Handy–Bessis bounds for the potential −4/r − 0.5r³ + 2r⁶ (three dimensions, ℓ = 0)

A particle in three dimensions has H = p² + V(r), with V = −4/r − 0.5r³ + 2r⁶ and ħ = 2m = 1. Its angular momentum is ℓ = 0. Bound the lowest level of this sector, E₀.

Bounds, including derived ones, are rounded outwards (lower ones down, upper ones up). Widths come from the printed numbers.

The reduced radial function u obeys −u″ + Uu = Eu, with U = V, and vanishes at the origin like r. The lowest state has no node, so μₜ = ∫rᵗ Gu dr, with G = r, are the moments of a positive measure. For a test function Gh, (H − E)Gh = GR with
  R = −h″ − 2r⁻¹h′ + (2r⁶ − 0.5r³ − 4r⁻¹ − E)h.
At E = E₀, ∫GRu dr = 0. Taking h = rᵗ gives
  2μₜ₊₆ − 0.5μₜ₊₃ − Eμₜ − 4μₜ₋₁ − t(t + 1)μₜ₋₂ = 0
With μ₀ = 1, in terms of E, μ₁, μ₋₁, μ₂, μ₃, μ₄ and μ₅,
  μ₆ = 0.5E + 2μ₋₁ + 0.25μ₃
  μ₇ = 2 + 0.5Eμ₁ + μ₋₁ + 0.25μ₄
  μ₈ = 3 + 2μ₁ + 0.5Eμ₂ + 0.25μ₅
  μ₉ = (2E + 96μ₁ + 8μ₋₁ + 32μ₂ + μ₃ + 8Eμ₃)/16

Their Hankel matrix must be positive, also when weighted by r⁻¹. For instance,
  μ₄μ₆ − μ₅² = 0.5Eμ₄ + 0.25μ₃μ₄ + 2μ₄μ₋₁ − μ₅² ≥ 0
  μ₅μ₇ − μ₆² = (−4E² − 4Eμ₃ + 32μ₅ − 32Eμ₋₁ + 8Eμ₁μ₅ − μ₃² − 16μ₃μ₋₁ + 4μ₄μ₅ + 16μ₅μ₋₁ − 64μ₋₁²)/16 ≥ 0
Where that fails, some h has R > 0, which the integral above forbids at E₀. At E = −4,
  h = r⁴ − 5r³ + 11r² − 12.7r + 6.33
  h′ = 4r³ − 15r² + 22r − 12.7
  h″ = 12r² − 30r + 22
  R = 2r¹⁰ − 10r⁹ + 22r⁸ − 25.9r⁷ + 15.16r⁶ − 5.5r⁵ + 10.35r⁴ − 27.165r³ + 44r² − 34.8r + 10.12 + 0.08r⁻¹
R is positive for r > 0, with minimum 0.17 at r ≈ 0.798. As h > 0 too, the local energy E + R/h exceeds E, and E₀ > −4 (Barta).
At E = −2.3,
  h = r⁴ + 200r³ − 1000r² + 1740r − 1030
  h′ = 4r³ + 600r² − 2000r + 1740
  h″ = 12r² + 1200r − 2000
  R = 2r¹⁰ + 400r⁹ − 2000r⁸ + 3479.5r⁷ − 2160r⁶ + 500r⁵ − 867.7r⁴ + 971r³ − 3120r² + 5602r − 3329 + 640r⁻¹
R is positive for r > 0, with minimum 36 at r ≈ 0.460. Here h changes sign at r ≈ 1.41. Kept only where h < 0, so that hR < 0, the test function is a trial state of energy below E, so E₀ < −2.3.
The table has the best bounds found as more moments are used, each with an exactly checked h. Diagonalization guides the search for E. The interval's width is relative to the first excitation energy in this sector, E₁ − E₀ ≈ 12.4.

moments up to | matrix size | E₀ | width | seconds
r⁶ | 4 | none | — | 0.01
r⁸ | 5 | ≥ −16.0 | — | 0.03
r¹⁰ | 6 | [−3.7, −2.5] | 0.097 | 0.05
r¹² | 7 | [−3.22, −3.113] | 0.0086 | 0.06
r¹⁴ | 8 | [−3.159, −3.127] | 0.0026 | 0.06
r¹⁶ | 9 | [−3.156, −3.1493] | 5.4×10⁻⁴ | 0.06
r²⁰ | 11 | [−3.15082, −3.15049] | 2.7×10⁻⁵ | 0.1
r²⁴ | 13 | [−3.150571, −3.150557] | 1.1×10⁻⁶ | 0.2
r²⁸ | 15 | [−3.1505633, −3.1505626] | 5.6×10⁻⁸ | 0.2

With moments up to r¹⁰: without the matrix weighted by r⁻¹, only E₀ ≥ −3.7 is found. Any positive factor may multiply both the measure and the test function, which changes the recursion. With moments up to r¹⁰, and factors scaled to the diagonalized state's size:

factor | E₀ | width
exp(−r) | [−3.26, −2.71] | 0.044
exp(−3r) | [−3.8, −2.93] | 0.070
exp(−7r) | [−4.4, 0.7] | 0.41
exp(−0.8r²) | [−3.53, −2.3] | 0.099
exp(−2r²) | [−3.64, −2.67] | 0.078
exp(−5r²) | [−105.9, 0.4] | 8.6

With the factor exp(−r),
  R = −h″ + (2 − 2r⁻¹)h′ + (2r⁶ − 0.5r³ − 1 − 2r⁻¹ − E)h
  2μₜ₊₆ − 0.5μₜ₊₃ − [1 + E]μₜ + 2(t − 1)μₜ₋₁ − t(t + 1)μₜ₋₂ = 0
At E = −3.3,
  h = r⁴ − 3r³ + 5r² − 10.5r + 10.16
  h′ = 4r³ − 9r² + 10r − 10.5
  h″ = 12r² − 18r + 10
  R = 2r¹⁰ − 6r⁹ + 10r⁸ − 21.5r⁷ + 21.82r⁶ − 2.5r⁵ + 7.55r⁴ − 5.98r³ − 20.5r² + 21.85r − 6.632 + 0.68r⁻¹
R is positive for r > 0, with minimum 0.077 at r ≈ 0.769. Also h > 0, so E₀ > −3.3.
At E = −3.1,
  h = r⁶ − 4.7r⁵ + 7r⁴ − 3.2r³ − 3.3r² + 13.7r − 13.96
  h′ = 6r⁵ − 23.5r⁴ + 28r³ − 9.6r² − 6.6r + 13.7
  h″ = 30r⁴ − 94r³ + 84r² − 19.2r − 6.6
  R = 2r¹² − 9.4r¹¹ + 14r¹⁰ − 6.9r⁹ − 4.25r⁸ + 23.9r⁷ − 24.22r⁶ + 1.78r⁵ − 71.75r⁴ + 183.26r³ − 159.73r² + 60.57r − 9.516 + 0.52r⁻¹
R is positive for r > 0, with minimum 0.021 at r ≈ 1.18. Here h changes sign at r ≈ 1.76, so E₀ < −3.1.

moments up to | E₀ with this factor | width | seconds
r⁶ | none | — | 0.02
r⁸ | [−3.9, −1.4] | 0.20 | 0.04
r¹⁰ | [−3.26, −2.71] | 0.044 | 0.05
r¹² | [−3.26, −3.116] | 0.012 | 0.05
r¹⁴ | [−3.162, −3.128] | 0.0027 | 0.07
r¹⁶ | [−3.1542, −3.1470] | 5.8×10⁻⁴ | 0.06
r²⁰ | [−3.15069, −3.15028] | 3.3×10⁻⁵ | 0.09
r²⁴ | [−3.1505664, −3.150547] | 1.6×10⁻⁶ | 0.2
r²⁸ | [−3.1505633, −3.1505624] | 7.3×10⁻⁸ | 0.2

Together, these bounds put E₀ in [−3.1505633, −3.1505626]. E₀ is concave in the coefficient of r⁶ in V, with slope ⟨r⁶⟩. The same method gives E₀ ≥ −3.297877 at 1.5 and E₀ ≥ −3.025157 at 2.5. The chords to E₀ ≤ −3.1505626 at 2 put ⟨r⁶⟩ in [0.250, 0.295], and diagonalization gives 0.270.

Perturbation theory about the Coulomb potential −6/r, whose lowest state is r exp(−3r), multiplies that state by 1 + h₁ + h₂ + …, with
  h₁ = (136080r − 16450r² − 16450r³ − 14805r⁴ − 14112r⁵ − 10080r⁶ − 6480r⁷)/136080
Its partial sums, of the terms as rounded, compare with the best bounds on E₀ as follows.

order | energy term | sum | (sum − nearer bound)/(E₁ − E₀)
0 and 1 | −737/324 ≈ −2.275 | −2.275 | 0.071
2 | ≈ −10.077 | −12.352 | −0.74
3 | ≈ 1921.597 | 1909.245 | 150

Let E* be the lowest level for ℓ = 1. With test functions r² exp(−r) h,
  R = −h″ + (2 − 4r⁻¹)h′ + (2r⁶ − 0.5r³ − 1 − E)h
  2μₜ₊₆ − 0.5μₜ₊₃ − [1 + E]μₜ + 2tμₜ₋₁ − t(t + 3)μₜ₋₂ = 0
  μ₆ = 0.5 + 0.5E + 0.25μ₃
  μ₇ = −1 + 0.5μ₁ + 0.5Eμ₁ + 2μ₋₁ + 0.25μ₄
  μ₈ = 5 − 2μ₁ + 0.5μ₂ + 0.5Eμ₂ + 0.25μ₅
At E = 3.6,
  h = r⁴ + 30r³ − 82r² − 4r + 92.7
  h′ = 4r³ + 90r² − 164r − 4
  h″ = 12r² + 180r − 164
  R = 2r¹⁰ + 60r⁹ − 164r⁸ − 8.5r⁷ + 170.4r⁶ + 41r⁵ − 2.6r⁴ − 176.35r³ + 529.2r² − 849.6r + 385.58 + 16r⁻¹
R is positive for r > 0, with minimum 0.65 at r ≈ 0.930. Also h > 0, so E* > 3.6.
At E = 4.7,
  h = r⁶ − 3r⁵ − 0.4r⁴ + 4r³ + 4.7r² − 0.9r − 10
  h′ = 6r⁵ − 15r⁴ − 1.6r³ + 12r² + 9.4r − 0.9
  h″ = 30r⁴ − 60r³ − 4.8r² + 24r + 9.4
  R = 2r¹² − 6r¹¹ − 0.8r¹⁰ + 7.5r⁹ + 10.9r⁸ − 1.6r⁷ − 27.7r⁶ + 26.75r⁵ − 81.27r⁴ + 99r³ + 8.41r² − 48.07r + 8.2 + 3.6r⁻¹
R is positive for r > 0, with minimum 0.069 at r ≈ 1.26. Here h changes sign at r ≈ 1.76, so E* < 4.7.
Moments up to r²⁸ put E* in [4.4753049, 4.4753076], and E* − E₀ in [7.6258675, 7.6258709].